Band bottom of a tetragonal array of quantum dots with space group P4₃

A particle in the infinite continuum has H = −∇²/(4π²) + V. The cell is spanned by perpendicular vectors of lengths 1, 1 and 1.5. With centres in fractional coordinates, V = −2.5 in cubes of side 0.42 (parallel to the axes) centred at (1/8, 0.6, 3/4), (0.4, 1/8, 1/2), (0.6, 7/8, 0) and (7/8, 0.4, 1/4); and V = 0 elsewhere. Bound its least energy E₀.

Bounds are rounded outwards (lower ones down, upper ones up), and each term in a sum's upper bound is rounded up. Percentage widths come from the printed numbers.

The cubes fill f = 4×0.42³/1.5 ≈ 0.197568 of the cell. So ⟨V⟩ ≈ −0.49392, its variance is σ² ≈ 0.9908, and −2.5 ≤ E₀ ≤ −0.493. Wave vectors are listed in the reciprocal basis, so exp(2πi G·r) is periodic for integers G = (h, j, l), and |G|² = h² + j² + (4/9)l². The ground state is periodic, and every wave but the constant has kinetic energy t = |G|² ≥ 4/9. Temple's bound fails, since 4/9 − 2.5 doesn't exceed ⟨V⟩. Capping all those t at 4/9 lowers H to 4/9 + V minus 4/9 times the projector on the constant. So E is a lower bound if 4/9 + V − E is positive, with harmonic mean at least 4/9. At E = −2.158 that mean is 1/(0.197568/(4/9 − 0.342) + 0.802432/(4/9 + 2.158)) ≈ 0.4471.

The Fourier coefficients are V(G) = V f F S, where F is the product of sin x/x at x = π × side × each Cartesian component of G, and S is the mean of exp(−2πi G·r) over the centres. Let w sum |V(G)|² over a set of equivalent G, so that by Parseval the w total σ². Among the first shells, it vanishes for (0, 0, 1) and (0, 0, 2). Off the constant, H ≥ t − 2.5, so by the Schur complement any E below −37/18 with Σ w/(t − 2.5 − E) ≤ ⟨V⟩ − E is a lower bound. Try E = −2.056, with F and w calculated from unrounded values:

G | count | t | F | S | w | w/(t − 0.444) ≤
(1, 0, 0) | 4 | 1 | 0.734 | −0.051 | 0.00137 | 0.0025
(1, 0, 1) | 8 | 13/9 | 0.643 | 0.354 + 0.294i | 0.17056 | 0.1705
(1, 1, 0) | 4 | 2 | 0.539 | −0.572 | 0.09273 | 0.0596
(1, 1, 1) | 8 | 22/9 | 0.472 | −0.494 − 0.078i | 0.1087 | 0.0544
(1, 0, 2) | 8 | 25/9 | 0.410 | −0.758 | 0.1884 | 0.0808
(1, 1, 2) | 8 | 34/9 | 0.301 | −0.416 | 0.0305 | 0.0092

The remaining 0.3985, or 40% of σ², has t ≥ 4 and adds at most 0.1121. The total, 0.4891, is under ⟨V⟩ − E ≥ 1.5620, so E₀ ≥ −2.056, which beats −2.158.

Now keep all waves below t = Λ, and write [g] for a function's matrix in them. Schur's bound subtracts ([V²] − [V]²)/(Λ − 2.5 − E) from [V]. Capping the kinetic energy at Λ replaces [V] by [1/(Λ + V − E)]⁻¹ − Λ + E, since a positive g is at least [1/g]⁻¹. Either way, E is a lower bound if t plus that matrix has no eigenvalue below E.

waves | Λ | Ritz (upper) | Schur | capped | width/(⟨V⟩ − E₀) | time
1 | 4/9 | −0.49 | −2.54 | −2.16 | 367% | 5 ms
17 | 2 | −0.61 | −1.68 | −1.33 | 158% | 8 ms
45 | 4 | −0.86 | −1.20 | −1.08 | 48% | 12 ms
145 | 76/9 | −0.933 | −1.001 | −0.991 | 13% | 75 ms
375 | 16 | −0.940 | −0.969 | −0.966 | 5.7% | 0.7 s
1009 | 265/9 | −0.9487 | −0.9577 | −0.9573 | 1.9% | 12 s

So −0.9573 ≤ E₀ ≤ −0.9487. The table's percentages take ⟨V⟩ − E₀ as 0.45478. From 145 waves on, the width falls about as Λ^−1.5. The Ritz state has kinetic energy 0.53, and 59% of its weight in the cubes, which fill 20%.

Second-order perturbation theory has Σw/t ≈ 0.0014 + 0.1181 + 0.0464 + 0.0445 + 0.0678 + 0.0081, plus at most 0.0997. Its energy, in [−0.880, −0.780], is provably too high.

At other strengths:

V scaled by | ⟨V⟩ | capped, one wave | E₀ from 375 waves
−1 | 0.494 | 0.076 | [0.2891, 0.2972]
0.25 | −0.123 | −0.342 | [−0.1464, −0.1451]
1 | −0.494 | −2.158 | [−0.966, −0.940]
4 | −1.976 | −9.647 | [−7.39, −7.19]